The ground-state spin of Fe₈ as a butterfly with four outer sites

All 8 sites are Fe³⁺ (s = 5/2). H = Σ J Sᵢ·Sⱼ over 13 bonds (model values, cm⁻¹):
J = 120 on 1–3, 1–4, 2–3, 2–4
J = 25 on 1–5, 1–6, 2–7, 2–8, 3–5, 3–7, 4–6, 4–8
J = 20 on 1–2
Without diagonalizing, which total spin from 0 to 20 has the least energy E(S)? M is the total Sᶻ.

Bounds are rounded outwards (lower ones down, upper ones up). Differences and the percentage come from the printed bounds.

Lieb–Mattis fails on the loop 1–2–3–1, with its 3 antiferromagnetic bonds. A best collinear state turns 3, 4 down and frustrates 1–2, 1–5, 1–6, 2–7, 2–8, for an energy −4375 + 2×750 = −2875 and |M| = 10. Others tie with it at |M| = 0 and 5.

S(A) sums the spins on the sites A, and a ⊗ b → c gives the sizes of two spins and of their sum. In a coupled state Sᵢ acts as gᵢS(A) (projection theorem), with g = 1 at first. Joining A to B adds the energy K times the product S(A)·S(B), where K = Σ J gᵢgⱼ over the bonds between them:
  Align S(1,2) to 5: g = 1/2, inner bonds 20×6.25 = 125.
  Align S(3,4) to 5: g = 1/2.
  Align S(5,6,7,8) to 10: g = 1/4.
  S(1,2) with S(3,4), 5 ⊗ 5 → 1: product (2 − 30 − 30)/2 = −29, K = 4×120×(1/2)×(1/2) = 120, energy −3480; g scales by 1/2 and 1/2.
  S(1,2,3,4) with S(5,6,7,8), 1 ⊗ 10 → 9: product (90 − 2 − 110)/2 = −11, K = 8×25×(1/4)×(1/4) = 12.5, energy −137.5.
So min E ≤ 125 − 3480 − 137.5 = −3492.5, with S = 9. A matrix-product state certifies E(0) ≤ −3535.6. Any sector with a lower bound above that is out.

Split H − 260M into solvable pieces, whose minima add up to a lower bound. M′ is a piece's own M:
  5 S(1,2,3)² is least at spin 1/2: 5×0.75 = 3.75; likewise S(1,2,4)²
  12.5 S(1,3,5)² − 87.5M′ is least at spin 5/2: 12.5×8.75 − 87.5×(5/2) = −109.375; likewise S(1,4,6)², S(2,3,7)² and S(2,4,8)²
  85 S(1,2)·S(3,4) − 85M′ is least at 5 ⊗ 5 → 0: 85×(−30) − 85×0 = −2550
Bonds in several pieces get their full J: 2×10 = 20 on 1–2; 85 + 25 + 10 = 120 on 1–3 (and bonds equivalent by symmetry). The pieces' fields total 2×87.5 + 85 = 260 on 1, 2, 3, 4; 87.5 on 5, 6, 7, 8. The field missing on single spins costs at most 4×172.5×(5/2) = 1725. Subtract the squares' s(s+1) terms, 1575. The sum is 2×3.75 − 4×109.375 − 2550 − 1725 − 1575 = −6280, so at M = S, E(S) ≥ −6280 + 260S. That reaches −3535.6 at S ≈ 10.56, and excludes S ≥ 11.

A moment bound minimizes ⟨H⟩ requiring only ⟨O†O⟩ ≥ 0 for spin polynomials O of a given degree (at degree 3, scalars and vectors on connected sites), and that S² acts as S(S+1) in the moments used. Optimality adds two facts about a sector's lowest state: ⟨[H, Sᵢ·Sⱼ×Sₖ]⟩ = 0, and ⟨[O, [H, O]]⟩ ≥ 0 for O = Σ c Sᵢ·Sⱼ. Certified bounds on E(S) (costs are for S = 0), with a dash where one wasn't run:
S | multiplets | degree 1 (10 moments, <0.1 s) ≥ | degree 2 (128, 0.2 s) ≥ | + optimality (128, 0.2 s) ≥ | + degree 3 (645, 3 s) ≥ | trial ≤
0 | 2666 | −4132.8 | −3565.3 | −3558.1 | −3536.8 | −3535.6
1 | 7700 | −4134.1 | −3565.2 | −3558.3 | −3537.1 | −3534.5
2 | 11,900 | −4133.5 | −3564.2 | −3557.6 | −3536.4 | −3532.6
3 | 14,875 | −4132.5 | −3562.4 | −3555.7 | −3534.9 | –
4 | 16,429 | −4131.2 | −3559.4 | −3552.6 | −3532.7 | –
5 | 16,576 | −4129.6 | −3555.0 | −3548.1 | −3529.8 | –
6 | 15,520 | −4127.6 | −3549.1 | −3542.4 | −3526.4 | –
7 | 13,600 | −4125.4 | −3541.7 | −3535.8 | – | −3507.9
8 | 11,200 | −4122.8 | −3532.9 | – | – | –
9 | 8680 | −4119.9 | −3522.6 | – | – | −3492.5
10 | 6328 | −4116.6 | −3485.5 | – | – | –
The spins not listed are already excluded.

Degree 1 removes none; degree 2 removes S = 8, 9 and 10; optimality removes none; degree 3 removes S = 3 to 6. E(0) is enclosed to 1.2 cm⁻¹ (0.034% of 3535.6). The bounds don't decide among S = 0, 1, 2 and 7. The trial energy for S = 1 is 1.1 cm⁻¹ above that for 0, and E(1) is enclosed to 2.6.

Uncertified, symmetrized ⟨Sᵢ·Sⱼ⟩ at S = 0 in the last relaxation (trial state in brackets), for one bond of each symmetry class: 5.83 (5.80) on 1–2, −7.33 (−7.34) on 1–3, −0.97 (−1.04) on 1–5, −0.36 (−0.25) on 3–5.